The spinless Salpeter equation for a particle of mass 5 in a power-law potential

In the continuum in three dimensions (ħ = c = 1), H = √(p² + 25) + V(r), with V = r³. Bound the lowest level E for ℓ = 0, 1 and 3. Gaps are relative to the kinetic energy, without the rest mass.

Bounds are rounded outwards (lower ones down, upper ones up). Gaps and other percentages come from the printed numbers.

Two local substitutes for the root give lower bounds. One is Herbst's inequality, which in the sector ℓ is |p| ≥ C/r with C = 2Γ(ℓ/2 + 1)²/Γ(ℓ/2 + ½)². It's applied after √(p² + 25) ≥ s|p| + 5√(1 − s²) for any s in [0, 1]. The other uses that the square root is operator monotone: for any φ(r), 25 + p² ≥ M = 25 + φ′ + (2ℓ + 2)φ/r − φ², so H ≥ V + √M if M ≥ 0. From above, the root lies below each tangent (25 + p² + μ²)/(2μ), which gives a Schrödinger operator, and Ritz's method can take it exactly in momentum space. All bounds are proved in interval arithmetic. Brackets show the gap to the best bound on the other side.

For ℓ = 0, where the kinetic energy is about 0.511 (uncertified):
- With C = 2/π and s = 0.26, V + 0.26C/r ≥ 0.4553, with its minimum at r ≈ 0.48, and the mass adds about 4.8280, so E ≥ 5.283 (107%).
- φ = 14r/(4 + r²) gives M = 25 + 42/(4 + r²) − 224r²/(4 + r²)² and E ≥ 5.719 (21%), tightest at r ≈ 0.68.
- φ = 25r/(4 + r²) − 3.36r/(1 + r²) gives M = 25 − 10.08/(1 + r²) + 75/(4 + r²) − 4.5696r²/(1 + r²)² + 168r²/((1 + r²)(4 + r²)) − 675r²/(4 + r²)² and E ≥ 5.802 (5.2%), tightest at r ≈ 0 and 0.77.
- The best φ solves a Klein–Gordon problem: a validated node count shows 25 + p² ≥ max(5.8266 − V, 0)², so E ≥ 5.8266 (0.41%).
- The nonrelativistic tangent μ = 5 adds 5 to the level of p²/10 + V, at most 0.86675, so E ≤ 5.8668 (7.9%).
- The tangent μ = 5.51 adds about 5.02360 to the level of p²/11.02 + V, at most 0.81768, so E ≤ 5.8413 (2.9%).
- The radial function e^(−2.7r) has ⟨V⟩ = 2500/6561 ≈ 0.38104 and ⟨p²⟩ = 7.29, so Jensen's inequality would put its kinetic term below 5.68243. Its momentum density, ∝ p²/(p² + 7.29)⁴, gives about 5.62404, so E ≤ 6.0051 (35%).
- Polynomials of 4, 6 and 8 terms times e^(−8r) give E ≤ 5.85847, 5.82967 and 5.82870 (1.1 s).
So 5.8266 ≤ E ≤ 5.82870, a gap of 0.41%. The last Ritz step gained 46% of that.

For ℓ = 1, where the kinetic energy is about 0.907 (uncertified):
- With C = π/2 and s = 0.43, V + 0.43C/r ≥ 1.3074, with its minimum at r ≈ 0.69, and the mass adds about 4.5141, so E ≥ 5.821 (70%).
- φ = 17r/(4 + r²) gives M = 25 + 85/(4 + r²) − 323r²/(4 + r²)² and E ≥ 6.316 (15%), tightest at r ≈ 0.83.
- φ = 28r/(4 + r²) − 3.78r/(1 + r²) gives M = 25 − 18.9/(1 + r²) + 140/(4 + r²) − 6.7284r²/(1 + r²)² + 211.68r²/((1 + r²)(4 + r²)) − 840r²/(4 + r²)² and E ≥ 6.410 (5.1%), tightest at r ≈ 0 and 0.89.
- The best φ gives E ≥ 6.4525 (0.38%).
- The nonrelativistic tangent μ = 5 adds 5 to the level of p²/10 + V, at most 1.55533, so E ≤ 6.5554 (11%).
- The tangent μ = 5.91 adds about 5.07006 to the level of p²/11.82 + V, at most 1.40686, so E ≤ 6.4770 (2.7%).
- The radial function r e^(−3.5r) has ⟨V⟩ = 30/49 ≈ 0.61224 and ⟨p²⟩ = 12.25, so Jensen's inequality would put its kinetic term below 6.10328. Its momentum density, ∝ p⁴/(p² + 12.25)⁶, gives about 6.03320, so E ≤ 6.6455 (21%).
- Polynomials of 4, 6 and 8 terms times r e^(−8r) give E ≤ 6.46528, 6.45675 and 6.45591 (1.2 s).
So 6.4525 ≤ E ≤ 6.45591, a gap of 0.38%. The last Ritz step gained 25% of that.

For ℓ = 3, where the kinetic energy is about 1.76 (uncertified):
- With C = 9π/8 and s = 0.61, V + 0.61C/r ≥ 3.122, with its minimum at r ≈ 0.92, and the mass adds about 3.962, so E ≥ 7.08 (39%).
- φ = 21r/(4 + r²) gives M = 25 + 189/(4 + r²) − 483r²/(4 + r²)² and E ≥ 7.59 (10%), tightest at r ≈ 0.98.
- φ = 30r/(4 + r²) − 1.8r/√(0.25 + r²) gives M = 25 − 16.2/√(0.25 + r²) − 3.24r²/(0.25 + r²) + 270/(4 + r²) + 1.8r²/(0.25 + r²)^(3/2) + 108r²/((4 + r²)√(0.25 + r²)) − 960r²/(4 + r²)² and E ≥ 7.63 (7.8%), tightest at r ≈ 1.0.
- The best φ gives E ≥ 7.7622 (0.28%).
- The nonrelativistic tangent μ = 5 adds 5 to the level of p²/10 + V, at most 3.08297, so E ≤ 8.0830 (18%).
- The tangent μ = 6.8 adds about 5.23824 to the level of p²/13.6 + V, at most 2.56357, so E ≤ 7.8019 (2.3%).
- The radial function r³ e^(−4.9r) has ⟨V⟩ = 123750/117649 ≈ 1.05186 and ⟨p²⟩ = 24.01, so Jensen's inequality would put its kinetic term below 7.00072. Its momentum density, ∝ p⁸/(p² + 24.01)¹⁰, gives about 6.90813, so E ≤ 7.9600 (11%).
- Polynomials of 4, 6 and 8 terms times r³ e^(−10r) give E ≤ 7.8114, 7.7695 and 7.7672 (1.4 s).
So 7.7622 ≤ E ≤ 7.7672, a gap of 0.28%. The last Ritz step gained 46% of that.

The step from ℓ = 0 to ℓ = 1 is therefore between 0.6238 and 0.6294.